Spectral gap of a quantum graph with nine vertices and 15 wires

The wires are AB, AC, AD, AF, BC, BI, CF, DE, DG, DH, EG, EH, FG, FH, GH of length 1. The Hamiltonian is −d²/dx², with ψ continuous and outgoing slopes that add up to zero at each vertex, so λ₁ = 0. Bound the gap λ₂. Does an extra wire raise it or lower it?

Bounds are rounded outwards (lower ones down, upper ones up). Percentages and ratios come from the printed bounds.

Cutting BI disconnects the graph, so rearrangement compares it only with an interval of the same length 15 (Nicaise): λ₂ ≥ π²/225 ≥ 0.0438.

From above, take ψ linear on each wire, with A = 3, B = 8, C = 5, D = −3, E = −5, F = 0, G = −4, H = −4, I = 10.

wire | ℓ | ∫ψ′² | ∫ψ | ∫ψ²
AB | 1 | 25 | 11/2 | 97/3
AC | 1 | 4 | 4 | 49/3
AD | 1 | 36 | 0 | 3
AF | 1 | 9 | 3/2 | 3
BC | 1 | 9 | 13/2 | 43
BI | 1 | 4 | 9 | 244/3
CF | 1 | 25 | 5/2 | 25/3
DE | 1 | 4 | −4 | 49/3
DG | 1 | 1 | −7/2 | 37/3
DH | 1 | 1 | −7/2 | 37/3
EG | 1 | 1 | −9/2 | 61/3
EH | 1 | 1 | −9/2 | 61/3
FG | 1 | 16 | −2 | 16/3
FH | 1 | 16 | −2 | 16/3
GH | 1 | 0 | −4 | 16
all | 15 | 152 | 1 | 887/3

With its mean removed, λ₂ ≤ 152/(887/3 − 1²/15) = 380/739 ≤ 0.5143.

On all such functions, ∫ψ′² − 0.51∫ψ² has the diagonal (3.32, 2.49, 2.49, 3.32, 2.49, 3.32, 3.32, 3.32, 0.83) and the off-diagonals −1.085 for ℓ = 1. Of its pivots 3.32, 2.14, 1.16, 2.60, 2.04, −0.268, 16.8, 7.66, 0.0058, one is negative, so these functions' gap exceeds 0.51. The rest of a general ψ vanishes at the vertices, adds its energy without a cross term, and costs at least π². By Cauchy–Schwarz, 1/λ₂ ≤ 1/0.51 + 1/π², so λ₂ ≥ 0.4849. Dividing the wires into equal elements, the same two arguments give:

length | nodes | lower | upper | width/upper | time
1 | 9 | 0.486 | 0.513 | 5.3% | <1 ms
1/2 | 24 | 0.4905 | 0.4968 | 1.3% | 2 ms
1/4 | 54 | 0.4913 | 0.4930 | 0.34% | 3 ms
1/8 | 114 | 0.49157 | 0.49197 | 0.081% | 9 ms

On a wire of length ℓ, a solution of energy k² is fixed by its end values, which allows an exact count. The number of levels below k² is Σ⌊kℓ/π⌋ plus the number of negative Gaussian pivots of the vertex matrix with diagonal Σ cot kℓ and off-diagonals −1/sin kℓ.

Here every kℓ is below π, so only the pivots count.

k | pivots, A to I | count
0.70117 | 4.74, 3.05, 1.66, 3.71, 2.91, −0.425, 22.0, 10.8, 3.6×10⁻⁵ | 1
0.70118 | 4.74, 3.05, 1.66, 3.71, 2.91, −0.426, 22.0, 10.8, −2.4×10⁻⁵ | 2

The count alone gives 0.491639 ≤ λ₂ ≤ 0.491654, and its lower bound is 11 times the first one.

An extra wire adds both a connection and some length. The same count is repeated for four of the 36 pairs of vertices, starting where the trial ψ differs most.

added | ℓ | trial ψ at its vertices | new λ₂ ≥ | new λ₂ ≤ | change of midpoint
EI | 1 | −5, 10 | 0.80288 | 0.80289 | +63%
EI | 3 | −5, 10 | 0.52314 | 0.52315 | +6.4%
EI | 8 | −5, 10 | 0.15803 | 0.15804 | −68%
CG | 1 | 5, −4 | 0.63953 | 0.63954 | +30%
CG | 3 | 5, −4 | 0.53190 | 0.53191 | +8.2%
CG | 8 | 5, −4 | 0.19722 | 0.19724 | −60%
CF | 1 | 5, 0 | 0.52989 | 0.52990 | +7.8%
CF | 3 | 5, 0 | 0.46660 | 0.46661 | −5.1%
CF | 8 | 5, 0 | 0.18404 | 0.18405 | −63%
DE | 1 | −3, −5 | 0.47244 | 0.47245 | −3.9%
DE | 3 | −3, −5 | 0.40792 | 0.40793 | −17%
DE | 8 | −3, −5 | 0.17436 | 0.17437 | −65%

Among these, the largest rise is 63%, for EI of length 1, and the largest fall is 68%, for EI of length 8.